A lower bound on the ³P° energy of Nb³³⁺ from three moments of the distance between electrons

In Nb³³⁺, N = 8 electrons move around a fixed nucleus of charge Z = 41. In atomic units their nonrelativistic Hamiltonian is H = Σ h_i + Σ 1/r_ij, with h = −½∇² − Z/r and the second sum over the 28 pairs. We bound E, the lowest energy with total spin S = 1, orbital angular momentum L = 1 and odd parity, in the continuum and not just in a basis set. H conserves those and the z components of S and L, so we fix them all. States and levels of H always mean those of this sector. Working is shown rounded, but the final bounds have been verified in interval arithmetic from the exact integrals. Bounds on E are rounded outwards, and the windows between them come from the printed numbers. Some other working uses unrounded values, so its last digits may not match, and a number printed as zero may only be small.

Shells and pairs
The levels of h are −Z²/2n², which is −840.5 for the K shell (1s) and −210.125 for the L shell (2s and 2p). Call everything orthogonal to them external, or X. There h ≥ −Z²/18 = −93.4. The lowest occupation of the shells is K²L⁶, with a one-electron energy of −(7/4)Z² = −2941.75. Its only ³P° term comes from the configuration 1s² 2s 2p⁵.

The mean of any function of r₁₂ in a pair state is a combination of the direct and exchange radial integrals F^k and G^k of its k-th Legendre component. For Z = 1 these are:
integral | r₁₂ | 1/r₁₂ | 1/r₁₂²
F⁰(1s,1s) | 35/16 | 5/8 | 2/3
F⁰(1s,2s) | 1007/162 | 17/81 | 0.09007
G⁰(1s,2s) | −896/19683 | 16/729 | 512/10935
F⁰(1s,2p) | 2549/486 | 59/243 | 0.08833
G¹(1s,2p) | −896/2187 | 112/2187 | 256/3645
F⁰(2s,2s) | 2167/256 | 77/512 | 4/105
F⁰(2s,2p) | 2001/256 | 83/512 | 17/420
G¹(2s,2p) | −837/256 | 45/512 | 3/56
F⁰(2p,2p) | 1815/256 | 93/512 | 11/210
F²(2p,2p) | −165/256 | 45/512 | 2/21

They scale as 1/Z, Z and Z². Here are the pair states at Z = 41, with the mean number of pairs that the ³P° term has in each.
pair | number | integrals | ⟨r₁₂⟩ | ⟨1/r₁₂⟩ | ⟨1/r₁₂²⟩
1s² ¹S | 1 | F⁰ | 0.05335 | 25.62 | 1121
1s2s ¹S | 1/2 | F⁰ + G⁰ | 0.1505 | 9.505 | 230.1
1s2s ³S | 3/2 | F⁰ − G⁰ | 0.1527 | 7.705 | 72.70
1s2p ¹P° | 5/2 | F⁰ + (1/3)G¹ | 0.1246 | 10.65 | 187.8
1s2p ³P° | 15/2 | F⁰ − (1/3)G¹ | 0.1313 | 9.255 | 109.1
2s² ¹S | 0 | F⁰ | 0.2065 | 6.166 | 64.04
2s2p ¹P° | 1 | F⁰ + (1/3)G¹ | 0.1641 | 7.848 | 98.06
2s2p ³P° | 4 | F⁰ − (1/3)G¹ | 0.2172 | 5.445 | 38.02
2p² ¹S | 2/3 | F⁰ + (2/5)F² | 0.1666 | 8.889 | 152.1
2p² ³P | 6 | F⁰ − (1/5)F² | 0.1761 | 6.727 | 56.03
2p² ¹D | 10/3 | F⁰ + (1/25)F² | 0.1723 | 7.591 | 94.46
The pairs 2s² ¹S and 2p² ¹S have the same symmetry. The element between them, −G¹(2s,2p)/√3, is 0.04604 for r₁₂ and −2.080 for 1/r₁₂.

The upper bound
Summed over the pairs, the repulsion is 25.62 + (1/2)·9.505 + (3/2)·7.705 + (5/2)·10.65 + (15/2)·9.255 + 7.848 + 4·5.445 + (2/3)·8.889 + 6·6.727 + (10/3)·7.591 = 239.2, so the hydrogenic state has the energy −2702.5. With Z − q in place of Z in its orbitals, it has −(7/4)(Z² − q²) + 5.834(Z − q). That is least at q = 1.67, and gives E ≤ −2707.4. Hydrogenic orbitals with the separate charges 40.6 for 1s, 39.1 for 2s and 37.7 for 2p, made orthogonal in order of n, give E ≤ −2710.4.

A first lower bound
Bazley's inequality says that 1/r₁₂ ≥ Π(Π r₁₂ Π)⁻¹Π for any projector Π on pair states. For each pair we may choose Π according to where the other electrons are, since that commutes with everything that acts on the pair. Take Π to project on the KK, KL or LL pair states, whichever makes the number of K electrons 2. The resulting Hamiltonian conserves the occupation of the shells. With two K electrons, each pair within the K and L shells keeps a repulsion of 1/⟨r₁₂⟩. The exception is 2s² ¹S with 2p² ¹S, whose 2 × 2 matrix has to be inverted. That gives them 5.162 and 6.395, with −1.426 between them. All other pairs keep nothing.

In K²L⁶ the repulsion kept is 18.74 + (1/2)·6.644 + (3/2)·6.548 + (5/2)·8.026 + (15/2)·7.619 + 6.095 + 4·4.604 + (2/3)·6.395 + 6·5.680 + (10/3)·5.804 = 191.3, which gives an energy of −2750.5. In K²L⁵X, the K and L electrons must have spin 1/2 or 3/2. Of such terms, 1s² 2s² 2p³ ⁴S° keeps the least repulsion, 18.74 + 6.644 + 3·6.548 + (3/2)·8.026 + (9/2)·7.619 + 5.162 + (3/2)·6.095 + (9/2)·4.604 + 3·5.680 = 143.4. In the same way, each other occupation that occurs in the sector has a floor under its energy.
occupation | one-electron energy ≥ | lowest term | repulsion kept | floor
K²L⁵X | −2825.0 | 1s² 2s² 2p³ ⁴S° | 143.4 | −2681.6
K²L⁴X² | −2708.3 | 1s² 2s² 2p² with 1s² 2p⁴ ³P | 106.6 | −2601.7
KL⁷ | −2311.4 | – | 0 | −2311.4
KL⁶X | −2194.6 | – | 0 | −2194.6
KL⁵X² | −2077.9 | – | 0 | −2077.9
L⁷X | −1564.3 | – | 0 | −1564.3
L⁶X² | −1447.5 | – | 0 | −1447.5
Of the remaining occupations that symmetry doesn't rule out, K²L³X³ has the lowest floor, −2516.1.
Every floor is higher, so E ≥ −2750.5.

Spending the spare energy
The other occupations have energy to spare, and we can trade it for more repulsion in the lowest one. Write V = 1/r₁₂, W = Π(Π r₁₂ Π)⁻¹Π and Q = 1 − Π. Bazley's inequality loses Δ = ΠVΠ − W. For any operator Y, expanding (1 − r₁₂Y)†V(1 − r₁₂Y) ≥ 0 gives V ≥ Y + Y† − Y†r₁₂Y. With Y = (1 − τ)W + τVΠ, that is V ≥ ΠVΠ − (1 − τ)²Δ + τ(QVΠ + ΠVQ). The last term takes the pair out of Π, and we remove it by completing a square with any κ > 0:
V ≥ ΠVΠ − (1 − τ)²Δ − τ²σ²/κ − κQ, where σ² = ΠV²Π − (ΠVΠ)².
The best τ is Δκ/(Δκ + σ²), which recovers τΔ. In return, a pair that is outside Π now attracts with strength κ. We use this only where the other electrons' shells are those of K²L⁶ less a pair in Π, with its own κ and τ for KK, KL and LL pairs, and keep Bazley's inequality elsewhere.

For example, 1s2p ³P° has Δ = 9.255 − 1/0.1313 = 1.64 and σ² = 109.1 − 9.255² = 23.5. For small κ a class of pairs recovers about κΔ²/σ². Summed over the pairs:
pairs | Δ | σ² | Δ²/σ²
KK | 6.88 | 464 | 0.10
KL | 22.0 | 452 | 1.1
LL | 19.0 | 303 | 1.2

Each other occupation pays for every pair whose removal leaves the same shells as removing a pair from K²L⁶. Its spare energy, the height of its floor above −2750.5, has to cover both that payment and the gain in the bound.
occupation | spare energy | payment
K²L⁵X | 68.9 | 2κ_KL + 5κ_LL
K²L⁴X² | 148.8 | κ_LL
KL⁷ | 439.1 | 7κ_KK + 21κ_KL
KL⁶X | 555.8 | κ_KK + 6κ_KL
KL⁵X² | 672.6 | κ_KL
L⁷X | 1186 | 7κ_KK
L⁶X² | 1303 | κ_KK

The occupation with the least to spare for each payment is K²L⁵X. A unit of its spare energy buys at first 1.1/2 = 0.54 from KL pairs or 1.2/5 = 0.24 from LL pairs. It pays nothing for KK pairs, so only the other occupations limit κ_KK. We optimize the prices in several forms, to two digits, and note which occupation has the least left over.
form | κ_KK | κ_KL | κ_LL | least left over | gain
all equal | 7.9 | 7.9 | 7.9 | K²L⁵X | 13.1
only KK pairs | 62 | 0 | 0 | KL⁷ | 3.3
only KK and KL pairs | 2.8 | 19 | 0 | KL⁷ | 10.9
only KK and LL pairs | 61 | 0 | 11 | KL⁷ | 11.0
all free | 24 | 12 | 5.9 | K²L⁵X | 15.1

The proof
KK pairs: σ²/κ is 464/24 = 19.3, so take τ = 0.26 ≈ 6.88/(6.88 + 19.3). The loss is 0.74²·6.88 + 0.26²·19.3 = 5.08.
KL pairs: σ²/κ is 452/12 = 37.6, so take τ = 0.37 ≈ 22.0/(22.0 + 37.6). The loss is 0.63²·22.0 + 0.37²·37.6 = 13.9.
LL pairs: σ²/κ is 303/5.9 = 51.4, so take τ = 0.27 ≈ 19.0/(19.0 + 51.4). The loss is 0.73²·19.0 + 0.27²·51.4 = 13.9.
So K²L⁶ keeps a repulsion of 239.2 − 32.8 = 206.4, for an energy of −2735.4. After paying, the lowest other floors are −2681.6 − 2·12 − 5·5.9 = −2735.1 for K²L⁵X, −2311.4 − 7·24 − 21·12 = −2731.4 for KL⁷ and −2601.7 − 5.9 = −2607.6 for K²L⁴X².

Result
−2735.4 ≤ E ≤ −2710.4. The window of 25.0 is 10% of the hydrogenic state's repulsion, where Bazley's inequality alone left 40.1.